Raising a lower bound a few operators at a time: two C–C σ bonds of cyclopropenone

Cyclopropenone (C₃H₂O, SMILES O=C1C=C1, with its heavy atoms numbered from the left). Bond lengths in Å: C2–C3, C2–C4 1.43. We keep 4 electrons in 4 delocalized RHF/6-31G* orbitals, named by their main parts, and freeze the other 24. Filled in the mean field: 1 = σ(C2–C3) + σ(C2–C4), 2 = σ(C2–C3) − σ(C2–C4). Empty: 3 = σ*(C2–C3) − σ*(C2–C4), 4 = σ*(C2–C3) + σ*(C2–C4).

Let a_p and b_p remove an up and a down electron from orbital p, and E_pq = a_p†a_q + b_p†b_q. Then H = Σ h_pq E_pq + ½ Σ (pq|rs) (E_pq E_rs − δ_qr E_ps) is defined by these rounded integrals, with h_pq = h_qp and (pq|rs) = (qp|rs) = (rs|pq). Any others are set to zero. That can drop small repulsion integrals, apart from their mean field, which we add to h. With that and the rounding, this H is only a model of the active space. Energies are in millihartree.
h11 = −2541, h22 = −2029, h33 = −1263, h44 = −1369, h14 = −190, h23 = −52
(11|11) = 613, (11|22) = 544, (11|33) = 511, (11|44) = 595, (22|22) = 525, (22|33) = 500, (22|44) = 528, (33|33) = 527, (33|44) = 522, (44|44) = 614
(12|12) = 141, (13|13) = 47, (14|14) = 116, (23|23) = 107, (24|24) = 53, (34|34) = 84
(11|14) = 71, (11|23) = 3, (22|14) = 44, (22|23) = 17, (33|14) = 58, (33|23) = 51, (44|14) = 87, (44|23) = 17
(12|13) = −29, (12|24) = −31, (12|34) = 99, (13|24) = 48, (13|34) = −28, (14|23) = 87, (24|34) = −30

E₀ is the lowest energy of this finite-basis H for 4 electrons with total spin 0. ⟨H⟩ is linear in the moments γ_pq = ⟨E_pq⟩ and Γ(pq|rs) = ⟨E_pq E_rs⟩ − δ_qr γ_ps, the spin-free one- and two-electron reduced density matrices (RDMs). As H is real, we can take the state to be real, with γ_pq = γ_qp and Γ(pq|rs) = Γ(rs|pq) = Γ(qp|sr). Minimizing ⟨H⟩ over all values of the moments that meet a chosen set of necessary conditions is a semidefinite program, and gives a lower bound (the variational 2-RDM method, or bootstrap).

Our operators are the excitations E_pq, the triplet excitations M_pq = √6 b_p†a_q, the singlet pairs S_pq = b_q a_p + b_p a_q, the triplet pairs T_pq = √6 a_q a_p, the hole pairs S† and T†, and c_p = √2 a_p and c†. The square roots only clear fractions. Averaging a state over all directions of its spin leaves γ and Γ unchanged, so we always do so, for trial states too. Then γ and Γ determine the averages of our operators' products. Normal ordering gives
⟨E_pq†E_rs⟩ = δ_pr γ_qs + Γ(qp|rs)
⟨M_pq†M_rs⟩ = 3δ_pr γ_qs − Γ(qp|rs) − 2Γ(qs|rp)
⟨S_pq†S_rs⟩ = Γ(pr|qs) + Γ(ps|qr)
For holes, add 2δ_pq w_rs + 2δ_rs w_pq − δ_ps w_rq − δ_rq w_ps to each Γ(pq|rs), where w = δ − γ.

The N-representability conditions that we impose are:
- Sum rules, two for the number of electrons and one for the total spin: Σ γ_pp = 4, Σ_r Γ(pq|rr) = 3γ_pq and Σ_r Γ(pr|rq) = 0.
- Box bounds: 0 ≤ γ_pp ≤ 2, 0 ≤ Γ(pp|qq) ≤ 4, and any other γ is within ±1 and Γ within ±2.
- ⟨A†A⟩ ≥ 0 for each single operator A above.
- The square O†O has ⟨O†O⟩ ≥ 0 for every real combination O of the operators in a chosen basis, so that their moment matrix ⟨A†B⟩ is positive semidefinite. It has a block for each type of operator, and the constant 1 counts as type E. Complete blocks give the P (S, T), Q (S†, T†) and G (E, M) conditions.

This H is small enough to diagonalize, so we do that first. To make a trial state, we take the main kets of the exact lowest state, and optimize and round their amplitudes. This trial state, which we don't normalize, gives an upper bound. In its kets, pq creates the singlet pair a_p†b_q† + a_q†b_p†, and pp creates a_p†b_p†.
ψ = 500|11 22⟩ − 33|11 33⟩ − 23|22 44⟩ − 16|11 44⟩ + 14|12 34⟩ − 10|22 33⟩ − 7|14 23⟩ + 3|33 44⟩
Its energy is U ≈ −6134.030, and its correlation energy, counted from its first ket, is 26. The orbitals hold 1.99, 1.98, 0.01 and 0.01 electrons, each rounded separately. By the gap we mean U minus the lower bound, and by a gain or loss a rise or fall of the lower bound. We also solve with complete blocks beforehand, and use that bound and E₀ to judge our progress and decide when to stop.

We start from the 50 operators that come nearest to annihilating ψ, and add 5 by a quick search that, after each solve, takes the candidate with the highest estimated gain per operator. That gives this basis:
Block E: all but the constant, E11, E22, E31, E41 and E42
Block M: all but M31, M32 and M42
Block S: all but S11 and S12
Block S†: all but S44†
Block T: all but T12
Block T†: all but T34†
Block c: c3, c4
Block c†: c1†, c2†
The bound is then −6157.50.

At each step we look for single operators or small groups that would rule out the current minimizer, and shortlist them, mainly by cheap estimates that use ψ. We try each candidate by solving again, and keep the one that raises the bound most per operator. Those that we show or work through are picked afterwards: the winner, and a sample that favours large gains and violations. Choices are made before rounding, and ties or very near ties are broken arbitrarily. Gains, losses and computed bounds follow from the rounded gaps, so a very small gain or loss shows as zero. Moments, matrix entries, weights and other diagnostics are each rounded from unrounded values, so they can disagree in the last digits, or show as zero when small. Numbers are computed in floating point unless they are called proved. Proved bounds are rounded outwards, and the windows between them come from the printed numbers, as do percentages. By the minimizer we mean the optimal moments, taken near their analytic centre if they aren't unique.

The dual solution is a certificate: it writes ⟨H⟩ as the bound plus nonnegative terms, such as weighted squares. A term's slack is its value in ψ, so the slacks add up to the gap and show where the bound, or ψ, falls short. In a tight certificate, an operator's square can therefore have a large weight only if the operator nearly annihilates ψ. A certificate's split into squares isn't unique, so squares that we quote in different places can come from different splits. If a square averages to −v at the minimizer, forcing it up to zero should raise the bound by about kv²/2, where k is its stiffness. A new operator often gains more than that, since it allows other squares too. One extra solve gives the stiffness of every square: 1/k = gᵀ(∇²Φ)⁻¹g, where g is the gradient of that average with respect to the independent moments, and Φ = −μ Σ log det is the interior-point solver's barrier, summed over the blocks and scalar inequalities, at the central path's point with μ = gap/200.

Step 1. The gap is 23.47. We try 15 candidates, and show 9.
Terms with most slack, taking at most one from each block: the square of M14 + 0.29 M33 − 0.11 M41 − 0.08 M23 + … with weight 172 has 6; the square of E14 + 0.19 E23 + 0.13 E32 + … with weight 293 has 3.9.
(a) The minimizer has Γ(24|24) = −0.25 (−0.06 in ψ; coefficient 53 in ⟨H⟩, counting every term with this moment), Γ(14|14) = −0.23 (−0.09 in ψ; coefficient 116 in ⟨H⟩), Γ(11|11) = 1.96, Γ(12|12) = 0.01, Γ(22|22) = 1.97 and Γ(44|44) = 0.033. For O = S44 + 0.1 S11 + 0.1 S22,
⟨O†O⟩ = 2Γ(44|44) + 0.02Γ(11|11) + 0.02Γ(22|22) + 0.4Γ(14|14) + 0.4Γ(24|24) + 0.04Γ(12|12) = 0.066 + 0.039 + 0.039 − 0.092 − 0.100 + 0.000 = −0.048, against 0.030 in ψ.
Adding S11 would give the enlarged matrix the lowest eigenvalue −0.077, whose eigenvector's square has stiffness 1700, which suggests a gain of 5.0. It gains 6.80.
(b) The minimizer has γ11 = 1.972, γ22 = 1.983, γ44 = 0.03, Γ(12|12) = 0.007 and Γ(22|22) = 1.971. For O = S22† + 0.7 S11† + 0.2 S44†,
⟨O†O⟩ = [4 − 4γ22 + 2Γ(22|22)] + 0.49[4 − 4γ11 + 2Γ(11|11)] + 0.04[4 − 4γ44 + 2Γ(44|44)] + 2.8Γ(12|12) + 0.8Γ(24|24) + 0.56Γ(14|14) = 0.010 + 0.016 + 0.158 + 0.020 − 0.200 − 0.129 = −0.125, against 0.10 in ψ.
Adding S44† would give eigenvalue −0.11 and stiffness 1600, so we expect 10. It gains 12.84.
Gains from other candidates: E31 → 0.65; E41 → 9.84; M31 and M42 → 8.86; M32 → 0.74; M42 → 3.63; T12 → 0.02; T34† → 0.02.
We keep S44†. To see why S11† and S44† go together, note that S11†|22 44⟩ = S44†|11 22⟩. These kets have amplitudes −23 and 500 in ψ, so they cancel in S11† + 0.046 S44†. Its square averages to 0.0016 in ψ, against 0.010 for S11† alone. The new certificate has S44† in the square of S11† + 0.86 S22† + 0.1 S44† + 0.08 S33† + …, with weight 154, and its cross terms with S44† supply all of the coefficient 53 of Γ(24|24) in ⟨H⟩.

Step 2. The gap is 10.63. We try 10 candidates, and show 3.
Slack in each block or other part of the certificate, leaving out any that rounds to zero: single operators 0.6, E 4.8, M 3.0, S 0.1, S† 1.3, T 0.4, T† 0.4.
(a) The minimizer has Γ(14|23) = −0.20 (−0.11 in ψ; coefficient 174 in ⟨H⟩) and Γ(14|14) = −0.17 (−0.09 in ψ; coefficient 116 in ⟨H⟩). For A = E14, B = E23, C = E32 and D = E41,
⟨A†A⟩ = γ44 + Γ(14|41) = 0.022
⟨A†B⟩ = Γ(14|32) = 0.013, ⟨B†B⟩ = γ33 + Γ(23|32) = 0.022
⟨A†C⟩ = Γ(14|23) = −0.20, ⟨B†C⟩ = Γ(23|23) = −0.16, ⟨C†C⟩ = γ22 + Γ(23|32) = 1.99
⟨A†D⟩ = Γ(14|14) = −0.17, ⟨B†D⟩ = Γ(14|23) = −0.20, ⟨C†D⟩ = Γ(14|32) = 0.01, ⟨D†D⟩ = γ11 + Γ(14|41) = 1.99
So O = A + B + 0.2C + 0.2D has ⟨O†O⟩ = −0.062, against 0.032 in ψ.
Adding E41 would give eigenvalue −0.031 and stiffness 17000, so we expect 8.2. It gains 7.21.
(b) The minimizer has Γ(14|14) = −0.17 (−0.09 in ψ; coefficient 116 in ⟨H⟩). For A = M14, B = M41 and C = M32,
⟨A†A⟩ = 3γ44 − 2Γ(11|44) − Γ(14|41) = 0.0416
⟨A†B⟩ = −3Γ(14|14) = 0.497, ⟨B†B⟩ = 3γ11 − 2Γ(11|44) − Γ(14|41) = 5.93
⟨A†C⟩ = −2Γ(13|24) − Γ(14|23) = 0.162, ⟨B†C⟩ = −2Γ(12|34) − Γ(14|32) = 0.01, ⟨C†C⟩ = 3γ22 − 2Γ(22|33) − Γ(23|32) = 5.93
So O = A − 0.08B − 0.03C has ⟨O†O⟩ = −0.0043, against 0.0069 in ψ.
Adding M32 would give eigenvalue −0.017 and stiffness 3800, so we expect 0.55. It gains 0.99.
Gains from other candidates: S11 → 0.15.
We keep E41. Note that E14|22 44⟩ = E41|11 22⟩. These kets have amplitudes −23 and 500 in ψ, so they cancel in E14 + 0.046 E41. Its square averages to 0.0062 in ψ, against 0.010 for E14 alone. The new certificate has E41 in the square of E14 + 0.8 E23 + 0.11 E32 + 0.11 E41 + …, with weight 199, and its cross terms with E41 supply 34 of the coefficient 174 of Γ(14|23) in ⟨H⟩.

Step 3. The gap is 3.42. We try 12 candidates.
Slack by part: E 0.97, M 1.84, S 0.12, S† 0.41, T 0.04, T† 0.04.
Terms with most slack: the square of M12 + 0.48 M21 + 0.29 M43 − 0.17 M34 + … with weight 119 has 1.0; the square of E13 + 0.98 E24 − 0.67 E34 − 0.52 E21 + … with weight 74 has 0.6.
As a check, we then solve for each operator not yet in block E, with these gains: the constant → 0.03; E11 → 0.03; E22 → 0.03; E31 → 0.27; E42 → 0.60.
And for each not yet in block M: M31 → 0.00; M32 → 0.57; M42 → 0.00.
And for each not yet in block S: S11 → 0.13; S12 → 0.00.
The same check in blocks T and T† gives only gains that round to zero.
The best of these is also the best of our candidates. We keep E42. Note that E24|11 44⟩ = E42|11 22⟩. These kets have amplitudes −16 and 500 in ψ, so they cancel in E24 + 0.032 E42. Its square averages to 0.00044 in ψ, against 0.0025 for E24 alone. The new certificate has E42 in the square of E13 + 0.73 E24 − 0.29 E34 + 0.05 E42 + …, with weight 178, and its cross terms with E42 supply 12 of the coefficient 53 of Γ(24|24) in ⟨H⟩.

Step 4. The gap is 2.823. We try 8 candidates, and show 3.
(a) The minimizer has Γ(14|14) = −0.137 (−0.09 in ψ; coefficient 116 in ⟨H⟩), Γ(11|11) = 1.98, Γ(12|12) = 0.00, Γ(22|22) = 1.98, Γ(24|24) = −0.030 and Γ(44|44) = 0.0084. For O = S44 + 0.07 S11 + 0.02 S22,
⟨O†O⟩ = 2Γ(44|44) + 0.0098Γ(11|11) + 0.0008Γ(22|22) + 0.28Γ(14|14) + 0.08Γ(24|24) + 0.0056Γ(12|12) = 0.0168 + 0.0194 + 0.0016 − 0.0384 − 0.0024 + 0.0000 = −0.0030, against 0.0029 in ψ.
Adding S11 would give eigenvalue −0.0070 and stiffness 5100, so we expect 0.12. It gains 0.135.
(b) The minimizer has Γ(13|24) = −0.07 (−0.03 in ψ; coefficient 96 in ⟨H⟩) and Γ(14|14) = −0.14 (−0.09 in ψ; coefficient 116 in ⟨H⟩). For A = M14, B = M23, C = M32 and D = M41,
⟨A†A⟩ = 3γ44 − 2Γ(11|44) − Γ(14|41) = 0.029
⟨A†B⟩ = −2Γ(12|34) − Γ(14|32) = 0.011, ⟨B†B⟩ = 3γ33 − 2Γ(22|33) − Γ(23|32) = 0.042
⟨A†C⟩ = −2Γ(13|24) − Γ(14|23) = 0.22, ⟨B†C⟩ = −3Γ(23|23) = 0.49, ⟨C†C⟩ = 3γ22 − 2Γ(22|33) − Γ(23|32) = 5.94
⟨A†D⟩ = −3Γ(14|14) = 0.41, ⟨B†D⟩ = −2Γ(13|24) − Γ(14|23) = 0.22, ⟨C†D⟩ = −2Γ(12|34) − Γ(14|32) = 0.01, ⟨D†D⟩ = 3γ11 − 2Γ(11|44) − Γ(14|41) = 5.95
So O = A + B − 0.1C − 0.1D has ⟨O†O⟩ = −0.056, against 0.0043 in ψ.
Adding M32 would give eigenvalue −0.029 and stiffness 2300, so we expect 1.0. It gains 0.707.
Gains from other candidates: E31 → 0.538.
We keep M32. Note that M23|11 33⟩ = −M32|11 22⟩. These kets have amplitudes −33 and 500 in ψ, so they cancel in M23 − 0.066 M32. Its square averages to 0.0047 in ψ, against 0.031 for M23 alone. The new certificate has M32 in the square of M14 + 0.6 M23 − 0.08 M32 − 0.08 M41 + …, with weight 28.

Step 5. The gap is 2.116. We try 9 candidates, and show 6.
Terms with most slack: the square of E13 + 0.82 E24 − 0.36 E34 − 0.34 E21 + … with weight 159 has 0.42; the square of M12 + 0.77 M21 + 0.51 M34 + 0.35 M43 + … with weight 72 has 0.40; the square of S33 + 0.52 S14 + 0.48 S44 + 0.43 S23 + … with weight 26 has 0.21.
(a) The minimizer has Γ(13|24) = −0.046 (−0.028 in ψ; coefficient 96 in ⟨H⟩) and Γ(13|42) = 0.0001 (0.0014 in ψ; coefficient 96 in ⟨H⟩). For A = E13, B = E24, C = E31 and D = E42,
⟨A†A⟩ = γ33 + Γ(13|31) = 0.0020
⟨A†B⟩ = Γ(13|42) = 0.0001, ⟨B†B⟩ = γ44 + Γ(24|42) = 0.0024
⟨A†C⟩ = Γ(13|13) = −0.050, ⟨B†C⟩ = Γ(13|24) = −0.046, ⟨C†C⟩ = γ11 + Γ(13|31) = 1.97
⟨A†D⟩ = Γ(13|24) = −0.046, ⟨B†D⟩ = Γ(24|24) = −0.049, ⟨C†D⟩ = Γ(13|42) = 0.00, ⟨D†D⟩ = γ22 + Γ(24|42) = 1.97
So O = A + 0.9B + 0.05C + 0.05D has ⟨O†O⟩ = −0.0042, against 0.00075 in ψ.
Adding E31 would give eigenvalue −0.0023 and stiffness 210000, so we expect 0.56. It gains 0.618.
(b) The minimizer has Γ(22|44) = 0.0159 (0.0138 in ψ) and Γ(13|24) = −0.046 (−0.028 in ψ; coefficient 96 in ⟨H⟩). For A = M24, B = M31 and C = M42,
⟨A†A⟩ = 3γ44 − 2Γ(22|44) − Γ(24|42) = 0.0131
⟨A†B⟩ = −Γ(13|24) − 2Γ(14|23) = 0.262, ⟨B†B⟩ = 3γ11 − 2Γ(11|33) − Γ(13|31) = 5.93
⟨A†C⟩ = −3Γ(24|24) = 0.146, ⟨B†C⟩ = −2Γ(12|43) − Γ(13|42) = 0.01, ⟨C†C⟩ = 3γ22 − 2Γ(22|44) − Γ(24|42) = 5.93
So O = A − 0.04B − 0.02C has ⟨O†O⟩ = −0.0018, against 0.0010 in ψ.
Adding M31 and M42 would give eigenvalue −0.0054 and stiffness 11000, so we expect 0.16. They gain 0.255, and separately they gain 0.002 and 0.001.
Gains from other candidates: E11 → 0.037; E11 and E22 → 0.143; E22 → 0.037; S11 → 0.322.
We keep E31. Note that E13|22 33⟩ = E31|11 22⟩. These kets have amplitudes −10 and 500 in ψ, so they cancel in E13 + 0.02 E31. Its square averages to 0.00044 in ψ, against 0.0012 for E13 alone. The new certificate has E31 in the square of E13 + 0.99 E24 − 0.21 E12 + 0.04 E31 + …, with weight 193, and its cross terms with E31 supply 14 of the coefficient 47 of Γ(13|13) in ⟨H⟩.

Step 6. The gap is 1.498. We try 8 candidates, and show 6.
Terms with most slack: the square of E12 + 0.83 E43 − 0.07 E21 + 0.06 E34 + … with weight 155 has 0.35; the square of M12 + 0.72 M21 + 0.56 M34 + 0.38 M43 + … with weight 59 has 0.30; the square of S33 + 0.77 S44 + 0.58 S14 + 0.37 S23 + … with weight 21 has 0.29.
(a) The minimizer has Γ(22|44) = 0.0163 (0.0138 in ψ). For A = M24, B = M31 and C = M42,
⟨A†A⟩ = 3γ44 − 2Γ(22|44) − Γ(24|42) = 0.0104
⟨A†B⟩ = −Γ(13|24) − 2Γ(14|23) = 0.263, ⟨B†B⟩ = 3γ11 − 2Γ(11|33) − Γ(13|31) = 5.93
⟨A†C⟩ = −3Γ(24|24) = 0.15, ⟨B†C⟩ = −2Γ(12|43) − Γ(13|42) = 0.01, ⟨C†C⟩ = 3γ22 − 2Γ(22|44) − Γ(24|42) = 5.93
So O = A − 0.04B − 0.03C has ⟨O†O⟩ = −0.0048, against 0.00017 in ψ.
Adding M31 and M42 would give eigenvalue −0.0086 and stiffness 10000, so we expect 0.37. They gain 0.458, and separately they gain 0.019 and 0.010.
(b) The minimizer has γ23 = 0.031 (0.000 in ψ; coefficient −104 in ⟨H⟩) and Γ(23|23) = −0.140 (−0.131 in ψ; coefficient 107 in ⟨H⟩). For A = E23, B = E32, C = E41 and D = 1,
⟨A†A⟩ = γ33 + Γ(23|32) = 0.01594
⟨A†B⟩ = Γ(23|23) = −0.1403, ⟨B†B⟩ = γ22 + Γ(23|32) = 1.98
⟨A†C⟩ = Γ(14|23) = −0.1102, ⟨B†C⟩ = Γ(14|32) = 0.014, ⟨C†C⟩ = γ11 + Γ(14|41) = 1.99
⟨A†D⟩ = γ23 = 0.031, ⟨B†D⟩ = γ23 = 0.03, ⟨C†D⟩ = γ14 = 0.02, ⟨D†D⟩ = 1
So O = A + 0.07B + 0.06C − 0.03D has ⟨O†O⟩ = −0.0011, against 0.0011 in ψ.
Adding the constant would give eigenvalue −0.0016 and stiffness 48000, so we expect 0.061. It gains 0.129.
Gains from other candidates: E11 and E22 → 0.245; M31 → 0.019; M42 → 0.010; S11 → 0.311.
We keep S11. The new certificate has S11 in the square of S44 + 0.6 S33 + 0.14 S14 + 0.06 S11 + …, with weight 32.

Step 7. The gap is 1.187. We try 7 candidates.
(a) The minimizer has Γ(22|23) = 0.04 (0.00 in ψ; coefficient 34 in ⟨H⟩) and γ23 = 0.034 (0.000 in ψ; coefficient −104 in ⟨H⟩). For A = E23, B = E32, C = E41 and D = E22,
⟨A†A⟩ = γ33 + Γ(23|32) = 0.0160
⟨A†B⟩ = Γ(23|23) = −0.1375, ⟨B†B⟩ = γ22 + Γ(23|32) = 1.98
⟨A†C⟩ = Γ(14|23) = −0.1143, ⟨B†C⟩ = Γ(14|32) = 0.01, ⟨C†C⟩ = γ11 + Γ(14|41) = 1.99
⟨A†D⟩ = γ23 + Γ(22|23) = 0.070, ⟨B†D⟩ = Γ(22|23) = 0.04, ⟨C†D⟩ = Γ(14|22) = 0.05, ⟨D†D⟩ = γ22 + Γ(22|22) = 3.96
So O = A + 0.07B + 0.06C − 0.02D has ⟨O†O⟩ = −0.0015, against 0.0018 in ψ.
Adding E22 would give eigenvalue −0.0023 and stiffness 42000, so we expect 0.11. It gains 0.209.
(b) The minimizer has Γ(22|44) = 0.0154 (0.0138 in ψ) and Γ(13|24) = −0.042 (−0.028 in ψ; coefficient 96 in ⟨H⟩). For A = M24, B = M31 and C = M42,
⟨A†A⟩ = 3γ44 − 2Γ(22|44) − Γ(24|42) = 0.0127
⟨A†B⟩ = −Γ(13|24) − 2Γ(14|23) = 0.270, ⟨B†B⟩ = 3γ11 − 2Γ(11|33) − Γ(13|31) = 5.93
⟨A†C⟩ = −3Γ(24|24) = 0.147, ⟨B†C⟩ = −2Γ(12|43) − Γ(13|42) = 0.01, ⟨C†C⟩ = 3γ22 − 2Γ(22|44) − Γ(24|42) = 5.93
So O = A − 0.05B − 0.02C has ⟨O†O⟩ = −0.0030, against 0.0013 in ψ.
Adding M31 and M42 would give eigenvalue −0.0061 and stiffness 12000, so we expect 0.22. They gain 0.275, and separately they gain 0.002 and 0.001.
Gains from other candidates: the constant → 0.209; E11 → 0.208; M31 → 0.002; M42 → 0.001; S12 → 0.136.
We keep E22. The new certificate has E22 in the square of E23 + 0.9 E14 + 0.12 E32 − 0.004 E22 + …, with weight 279.

Step 8. The gap is 0.978. We try 6 candidates, and show 5.
(a) The minimizer has Γ(13|24) = −0.049 (−0.028 in ψ; coefficient 96 in ⟨H⟩) and Γ(34|43) = 0.0009 (0.0042 in ψ; coefficient 84 in ⟨H⟩). For A = S34 and B = S12,
⟨A†A⟩ = Γ(33|44) + Γ(34|43) = 0.0091
⟨A†B⟩ = Γ(13|24) + Γ(14|23) = −0.159, ⟨B†B⟩ = Γ(11|22) + Γ(12|21) = 1.99
So O = A + 0.08B has ⟨O†O⟩ = −0.0036, against 0.00020 in ψ.
Adding S12 would give eigenvalue −0.0036 and stiffness 16000, so we expect 0.10. It gains 0.147.
(b) The minimizer has Γ(11|44) = 0.004 (0.009 in ψ) and Γ(22|33) = 0.003 (0.007 in ψ). For A = E11, B = E22, C = E33 and D = E44,
⟨A†A⟩ = γ11 + Γ(11|11) = 3.9721
⟨A†B⟩ = Γ(11|22) = 3.9550, ⟨B†B⟩ = γ22 + Γ(22|22) = 3.9621
⟨A†C⟩ = Γ(11|33) = 0.0241, ⟨B†C⟩ = Γ(22|33) = 0.0028, ⟨C†C⟩ = γ33 + Γ(33|33) = 0.0291
⟨A†D⟩ = Γ(11|44) = 0.0039, ⟨B†D⟩ = Γ(22|44) = 0.0149, ⟨C†D⟩ = Γ(33|44) = 0.0082, ⟨D†D⟩ = γ44 + Γ(44|44) = 0.0190
So O = A − B − 0.9C + 0.9D has ⟨O†O⟩ = −0.0083, against 0.021 in ψ.
Adding E11 would give eigenvalue −0.0023 and stiffness 7000, so we expect 0.019. It gains 0.024.
Gains from other candidates: the constant → 0.024; M31 → 0.001; M31 and M42 → 0.329.
We keep M31 and M42. The new certificate has M31 in the square of M24 + 0.88 M13 − 0.06 M42 − 0.06 M31 + …, with weight 51, and its cross terms with M31 supply 17 of the coefficient 47 of Γ(13|13) in ⟨H⟩.

With 9 operators added, the bound is −6134.679 and the gap is 0.649. We stop here, because little is left to gain in this way.

To judge what completing one block would gain, we can add up kv²/2 over the negative eigenvectors that it would have at the last minimizer:
block | lowest eigenvalue | Σ kv²/2 | gain
E | −0.0000093 | <0.001 | 0.002
S | 0 | 0 | 0.000
T | 0 | 0 | 0.000
T† | 0 | 0 | 0.000
Completing every block, which gives all of P, Q and G, would leave a gap of 0.647. Adding the T1 and T2 conditions as well, ⟨O†O + OO†⟩ ≥ 0 for every cubic O, would leave 0.037.

The sum-of-squares certificate for the conditions that we chose, rounded to rational numbers and verified in exact arithmetic, proves E₀ ≥ −6134.679. These are some of its main squares:
weight | operator | slack
413 | E14 + 0.55 E23 + 0.09 E32 + 0.08 E41 + … | 0.07
292 | E12 + 0.83 E43 + 0.34 E34 + 0.24 E21 + … | 0.24
241 | E24 + 0.88 E13 − 0.12 E34 − 0.08 E21 + … | 0.06
149 | E23 + 0.07 E32 + 0.05 E41 + 0.03 E44 + … | 0.03
79 | M14 + 0.82 M23 − 0.09 M32 − 0.07 M41 + … | 0.02
51 | M24 + 0.88 M13 − 0.06 M42 − 0.06 M31 + … | 0.02
Since E14 puts an electron into the nearly full orbital 1, it nearly annihilates ψ, and its square averages to only 0.010 there.

With the trial state, we have proved −6134.679 ≤ E₀ ≤ −6134.029, a window of 0.650, or 2.5% of ψ's correlation energy. Our earlier diagonalization gave E₀ ≈ −6134.066, so the lower bound is off by 0.613 and the upper by 0.037.